Onsager's bound for 20 line charges in an anisotropic harmonic trap

20 classical line charges (or point vortices) move in a plane: 12 of kind A (charge q = 1) and 8 of kind B (charge q = 8). A pair at distance r has the energy −qq′ ln r, and the trap gives each particle q(x² + 16y²)/2. Enclose the lowest energy E₀.

Bounds are rounded outwards (lower ones down, upper ones up). Gaps come from the printed bounds.

Onsager's idea is to smear each charge over a disc of radius a. By Newton's theorem that can only lower the repulsions, and it adds the self-energy q²(1/8 − ½ ln a). The result is a charged fluid, whose energy is convex in its density, so it can't lie below the fluid's equilibrium.

The fluid. A uniform ellipse with charge Q = 76 and semi-axes X, Y has the inner field 2Q(x/X, y/Y)/(X + Y). To cancel the trap it needs X(X + Y) = 152 and Y(X + Y) = 19/2. So (X + Y)² = 323/2, X = 11.9607 and Y = 0.7475. Its energy is Q²[3/8 − ½ ln((X + Y)/2)] = 5776[3/8 − ¼ ln(323/8)] = −3174.2.

Smearing also raises a particle's trap energy by (17/8)qa². The two costs are least at a² = (2/17)q, when the disc has the fluid's density, and then total q²(3/8 − ½ ln a). The table uses the unrounded a.
kind | a | cost each | cost in all
A | 0.343 | 0.91002 | 10.9
B | 0.9701 | 24.96999 | 199.8
Subtracting 210.7 gives E₀ ≥ −3384.9.

The best of 300 numerical descents gives −3384.9 ≤ E₀ ≤ −3372.3. Smearing adds 15.41 to each of its second moments Σqx², which the table compares with the fluid's.
axis | fluid's edge | farthest particle | fluid's moment | crystal's | smeared crystal's
x | 11.96 | 11.29 | 2718 | 2623 | 2638
y | 0.75 | 0.24 | 10.62 | 0.1860 | 15.60

Overlapping discs account for 0.3% of the gap (uncertified, from unrounded values): 10 AA pairs within 0.69, the closest at 0.52. The rest is the smeared crystal's energy above the fluid's. Relative to Σq² = 524, the gap is 2.4%. Other shapes, each at its best size, do no better:
smearing | lower bound | gap
hollow rings | −3410.2 | 7.2%
Gaussian clouds | −3395.1 | 4.4%
discs of one radius, 0.901 | −3398.2 | 4.9%